Ground state of a quantum tree with two Dirichlet ends

The wires are AB, AC, AD, DE, DG, EF, EH, FO, FO of length 1. On each, the Hamiltonian is −d²/dx². At an end marked O, ψ = 0. At the vertices A to H, ψ is continuous and its outgoing slopes add up to zero. Bound the lowest level λ₁.

Bounds are rounded outwards (lower ones down, upper ones up), and the tabulated energies are rounded up. Gaps come from the printed bounds.

The total length is 9, and cutting AB, AC, AD, DE, DG, EF or EH would isolate a part from O, so rearrangement onto an interval with one free end gives λ₁ ≥ π²/324 ≥ 0.0304.

The torsion function w solves −w″ = 1. Its vertex values, named after the vertices, obey Σ(own − neighbour's)/ℓ = Σℓ/2, summed over a vertex's wires, of lengths ℓ:

6A − 2B − 2C − 2D = 3
−2A + 2B = 1
−2A + 2C = 1
−2A + 6D − 2E − 2G = 3
−2D + 6E − 2F − 2H = 3
−2E + 6F = 3
−2D + 2G = 1
−2E + 2H = 1

So (A, B, C, D, E, F, G, H) = (35, 36, 36, 30, 21, 8, 31, 22)/2.

wire | ℓ | w, with x from the first end | maximum | ∫w | ∫w²
AB | 1 | 35/2 + x − x²/2 | 18 at B | 107/6 | 318.1
AC | 1 | 35/2 + x − x²/2 | 18 at C | 107/6 | 318.1
AD | 1 | 35/2 − 2x − x²/2 | 35/2 at A | 49/3 | 267.3
DE | 1 | 15 − 4x − x²/2 | 15 at D | 77/6 | 166.4
DG | 1 | 15 + x − x²/2 | 31/2 at G | 46/3 | 235.1
EF | 1 | 21/2 − 6x − x²/2 | 21/2 at E | 22/3 | 57.3
EH | 1 | 21/2 + x − x²/2 | 11 at H | 65/6 | 117.4
FO | 1 | 4 − 7x/2 − x²/2 | 4 at F | 25/12 | 5.7
FO | 1 | 4 − 7x/2 − x²/2 | 4 at F | 25/12 | 5.7

For a positive function, the least value of −w″/w is a lower bound (Barta), so λ₁ ≥ 1/max w ≥ 0.05555. As a trial state, w gives λ₁ ≤ ∫w/∫w² ≈ 102.5/1491, at most 0.06875.

A bound on λ₂ comes from the trace of the Green function. Between vertices it is the inverse R of the conductance matrix, and 2R has the lower triangle

A: 7
B: 7 9
C: 7 7 9
D: 5 5 5 5
E: 3 3 3 3 3
F: 1 1 1 1 1 1
G: 5 5 5 5 3 1 7
H: 3 3 3 3 3 1 3 5

Setting ψ = 0 at all vertices lowers no level, and reduces Σ1/λₙ by T = Σℓ(Rᵤᵤ + Rᵤᵥ + Rᵥᵥ)/3 = (23 + 23 + 17 + 11 + 17 + 5 + 11 + 1 + 1)/6 = 109/6. It leaves the lowest levels π² and π². So 1/λ₁ ≤ T + 1/π², or λ₁ ≥ 0.05474, and 1/λ₂ ≤ T + 2/π² − 1/0.06875, or λ₂ ≥ 0.261.

The energy of w is 102.5/1491 ≈ 0.06875, and its variance is 9/1491 − 0.06875² ≈ 0.00131. Temple's bound is 0.06875 − 0.00131/(0.261 − 0.06875), so λ₁ ≥ 0.06193, above Barta's 0.05555. Each further step solves −v″ = w and replaces w by v. The table gives its energy and variance, and Temple's bound both with λ₂ ≥ 0.261 and with λ₂ ≥ 0.562, which an exact count of levels proves.

step | upper | variance | lower, with 0.261 | with 0.562 | smaller gap/upper | time so far
1 | 0.06875 | 0.00131 | 0.06193 | 0.06609 | 3.9% | <1 ms
2 | 0.0677432 | 5.7×10⁻⁶ | 0.067713 | 0.067731 | 0.018% | 2 ms
3 | 0.067732637 | 7.5×10⁻⁸ | 0.06773224 | 0.06773248 | 0.00023% | 3 ms